⁵³Mn in the f7/2–p3/2–f5/2–p1/2 shell model with a Gaussian force, spin 3/2

⁵³Mn is modelled as five protons outside an inert ⁴⁸Ca core, in the finite basis of the orbits 0f7/2, 1p3/2, 0f5/2 and 1p1/2 at ε = 0, 3.5, 4.7 and 6 MeV. They interact only through the force v exp(−r₁₂²/b²), for oscillator orbitals of length b, with v = −30 MeV in spin singlets and 6 MeV in triplets. Bound E, the lowest of the 198 levels with spin I = 3/2.

Bounds are rounded outwards (lower ones down, upper ones up). Gaps come from the printed numbers, and each set of other percentages is rounded to sum to 100%, counting any unlisted rest.

Some diagonal elements of the interaction V, in MeV:
f7/2–f7/2, J = 0, 2, 4, 6: −1.79, −0.65, −0.28, −0.14
f7/2–p3/2, J = 2…5: −1.10, −0.08, −0.35, 0.22
f7/2–f5/2, J = 1…6: 0.44, 0.11, 0.22, −0.34, 0.16, −1.64
p3/2–p3/2, J = 0, 2: −1.77, −0.44
p3/2–f5/2, J = 1…4: 0.30, −0.02, −0.001, −0.70
f5/2–f5/2, J = 0, 2, 4: −1.23, −0.45, −0.13
Between J = 0 pairs in f7/2, p3/2, f5/2, p1/2, V ≈ [−1.79, −0.64, −1.93, −0.49; −0.64, −1.77, −0.59, −1.41; −1.93, −0.59, −1.23, −0.37; −0.49, −1.41, −0.37, −0.78].

Average over all determinants of (f7/2)⁵. Pair counts times means of the unrounded V are 10·(−0.335) for f7/2–f7/2. With Σε = 0, this centroid, taken without regard to spin, is −3.35.

H is the sum over 10 pairs of V + (ε₁ + ε₂)/4, whose lowest eigenvalues are at least −3.177 (J = 0), −1.846 (J = 2), −1.148 (J = 4) and −1.056 (J = 6). So E ≥ 10·(−3.177) ≥ −31.77. By Sasaki's bound one pair state holds at most (5 − 1)/2 = 2 pairs, so filling the multiplets gives E ≥ 2·(−3.177) + 8·(−1.846) ≥ −21.13.

Minimizing ⟨H⟩ over two-body density matrices that obey necessary conditions gives a lower bound. Coupled to good angular momentum, the matrix has 94 entries, with ⟨I²⟩ = 15/4 (which fixes the spin only on average). D, Q and G require ⟨O†O⟩ ≥ 0 for O = aa, a†a† and a†a, and T1 and T2 require ⟨O†O + OO†⟩ ≥ 0 for a†a†a† and a†a†a, in blocks labelled by the rank of O. Where a row's optimum clearly violates a block not yet imposed, one is named.
conditions | blocks, largest size | E ≥ | gap | violated eigenvalue | time
D | 7, 8 | −22.01 | 425% | G(1): −0.88 | 20 ms
DQ | 14, 8 | −22.01 | 425% | G(1): −0.88 | 30 ms
DG | 15, 13 | −6.22 | 51% | T2(3/2): −0.015 | 60 ms
DQG | 22, 13 | −6.22 | 51% | T2(3/2): −0.015 | 70 ms
+T1 | 31, 28 | −6.22 | 51% | T2(3/2): −0.015 | 0.2 s
+T2 | 41, 89 | −6.11 | 49% | – | 2 s
From above, diagonalization (1,544 states, 90 ms) gives −4.05. So −6.11 ≤ E ≤ −4.05 MeV, with the lower bound from the +T2 row, whose own certificate isn't printed. Gaps to that upper bound are shares of 4.23 MeV, the depth of V's lowest eigenvalue.

In the trial state, the DQG certificate's squares make up its gap of 2.17 MeV (G 96%, D 4%). Of its 8 G blocks, these matter most. Listed, from unrounded values, are the lowest eigenvalue at the DQ optimum, the MeV lost if the block is dropped, its squares' value in the trial state, and the main transitions in its leading square.
block | eigenvalue | loss | value | transitions
(1) | −0.88 | 5.7 | 0.21 | 62% f5/2→f7/2, 11% p3/2→p3/2, 9% f7/2→f7/2
(3) | −0.69 | 0.60 | 1.47 | 27% p1/2→f7/2, 24% f5/2→f7/2, 17% f7/2→f7/2
(5) | −0.44 | 0.23 | 0.27 | 40% p3/2→f7/2, 30% f5/2→f5/2, 21% f7/2→f7/2
(2) | −0.45 | 0.12 | 0.11 | 40% f5/2→f7/2, 18% p1/2→p3/2, 11% p3/2→f7/2
(4) | −0.40 | 0.0065 | 0.02 | 55% f5/2→f7/2, 29% p1/2→f7/2, 10% p3/2→f7/2

The orbits' occupations (uncertified), and the number of pairs in the fullest J = 0 state:
optimum | f7/2 | p3/2 | f5/2 | p1/2 | pairs
DQ | 2.98 | 0.53 | 1.31 | 0.18 | 5.59
DQG | 4.76 | 0.06 | 0.17 | 0.01 | 1.54
+T1 | 4.76 | 0.06 | 0.17 | 0.01 | 1.54
+T2 | 4.77 | 0.06 | 0.16 | 0.01 | 1.54
diagonalization | 4.86 | 0.04 | 0.08 | 0.02 | 0.26

The lowest level of each of these spins, with the same H, has these two lower bounds and upper bound:
I | DQG | +T2 | E ≤
1/2 | −6.27 | −6.19 | −1.35
3/2 | −6.22 | −6.11 | −4.05
5/2 | −6.13 | −5.97 | −4.44
7/2 | −5.99 | −5.75 | −5.16
9/2 | −5.79 | −5.46 | −3.92
11/2 | −5.55 | −5.09 | −4.03
13/2 | −5.24 | −4.62 | −0.97
These figures can't order I = 1/2, 3/2, 5/2 or 9/2 against I = 7/2. Above the I = 7/2 level, I = 11/2 lies at 0.07 to 1.72 and I = 13/2 lies at 0.54 to 4.78 MeV.